Quantum bond vibrations in an acyclic C₁₁H₁₃⁺ skeleton

In a Su–Schrieffer–Heeger model without Coulomb terms, 10 π electrons in all, each of spin ½, move on 11 carbon atoms, bonded along 1–2–3–4–5–6–7–8–9–10, 9–11. The one-electron matrix h has −t on each of the 10 bonds, and each t is the coordinate of its own untruncated oscillator, with the potential (t − 1)²/κ and the quantum ω. In units of an unstrained bond's hopping, κ = 1 and ω = 0.05. Enclose the ground energy E, counted from the free oscillators' zero-point energy.

Bounds are rounded outwards (lower ones down, upper ones up), and both terms of a bond's energy are rounded so as to lower it. The tables' gaps come from the printed numbers.

At t = 1, det(x + h) = x(x² − 2)(x⁸ − 8x⁶ + 19x⁴ − 12x² + 1). The occupied Hückel levels are −1.975, −1.782, −1.414, −0.908, −0.313, which before rounding give −12.785. A Lewis structure that doubles 1–2, 3–4, 5–6, 7–8, 9–11, at t = 2, gives E ≤ −5·3 = −15.

At any geometry the electrons' energy is at least −tr|X| − μ, with X = h − μ, and tr|X| ≤ tr(A + XA⁻¹X)/2 for every matrix A > 0. That is quadratic in the t's, so H lies above a set of softened harmonic oscillators. For μ = 0 and a diagonal A, each atom adds −A/2. A bond gains −ct², with c the mean of 1/A on its two atoms, and its ground energy is −c/(1 − κc) + (ω/2)(√(1 − κc) − 1).
A = 2.4, as in McClelland's bound, gives E ≥ −11·1.2 − 10(0.7143 + 0.006) = −20.403. Better, take A = 1.8 on the three atoms with one bond, 2.4 on the seven atoms with two bonds and 3 on the one atom with three bonds:
one bond of type 1–2: c = 35/72, 1 − κc = 37/72, energy −0.946 − 0.0071
two bonds of type 1–3: c = 4/9, 1 − κc = 5/9, energy −0.8 − 0.0064
six bonds of type 2–2: c = 5/12, 1 − κc = 7/12, energy −0.7143 − 0.006
one bond of type 2–3: c = 3/8, 1 − κc = 5/8, energy −0.6 − 0.0053
So E ≥ −(3·1.8 + 7·2.4 + 1·3)/2 − 1·0.9531 − 2·0.8064 − 6·0.7203 − 1·0.6053 = −20.093.

From above, relaxing the bonds to t = 1 + κp, with p the bond order, moves the levels to −3.17, −2.87, −2.35, −1.63, −0.85, at an elastic cost of 4.548. From the unrounded levels, that determinant gives E ≤ −17.194, and mixing in states with one phonon and one electron–hole pair gives E ≤ −17.214 (10 ms). The unrounded levels' HOMO–LUMO gap goes from 0.313 to 0.850. The tables give upper minus lower bound relative to the upper bound's gain over Hückel, here 4.429. The choice A = |X|, with μ at the Fermi level, makes the inequality exact at one geometry. At the relaxed one its diagonal is 1.80, 2.29, 2.10, 2.16, 2.14, 2.12, 2.19, 2.06, 2.65, 1.33, 1.33. The first two rows are worked above, and the last bound is a separate certificate with a full matrix A.
A | E ≥ | gap
a number | −20.403 | 72%
by number of bonds | −20.093 | 65%
|X| with every t ≈ 1.63 | no bound: the oscillators are unstable | undefined
|X| at the relaxed geometry | no bound: the oscillators are unstable | undefined
optimized (0.1 s) | −17.352 | 3.1%

The optimized A leaves frequencies of 0.07, 0.13, 0.30, 0.39, 0.50, 0.55, 0.69, 0.74, 0.77, 0.79 times ω. Against the determinant it loses 0.158, 19% of that in the potential's minimum and 81% in zero-point energy, while the phonon admixture gains 0.020. Uncertified:
bonds | Hückel p | relaxed t | mean t in the lower bound
1–2 | 0.86 | 1.93 | 1.91
2–3 | 0.50 | 1.36 | 1.39
3–4 | 0.75 | 1.86 | 1.81
4–5 | 0.54 | 1.39 | 1.45
5–6 | 0.74 | 1.86 | 1.79
6–7 | 0.53 | 1.39 | 1.43
7–8 | 0.78 | 1.88 | 1.83
8–9 | 0.42 | 1.31 | 1.33
9–10, 9–11 | 0.64 | 1.67 | 1.66

one change | range of relaxed t | E ≥, relaxed A | E ≥, optimized A | E ≤ | gap
ω = 0.03 | as above | unstable | −17.300 | −17.206 | 2.1%
ω = 0.3 | as above | unstable | −17.910 | −17.299 | 14%
ω = 0.5 | as above | unstable | −18.302 | −17.358 | 21%
ω = 1 | as above | unstable | −19.184 | −17.477 | 36%
κ = 0.1 | 1.04 to 1.09 | −13.233 | −13.233 | −13.216 | 3.9%
κ = 0.2 | 1.08 to 1.18 | −13.682 | −13.681 | −13.650 | 3.6%
κ = 0.3 | 1.12 to 1.27 | −14.132 | −14.131 | −14.086 | 3.5%
κ = 1.2 | 1.35 to 2.13 | unstable | −18.303 | −18.130 | 3.2%
κ = 1.5 | 1.41 to 2.43 | unstable | −19.756 | −19.520 | 3.5%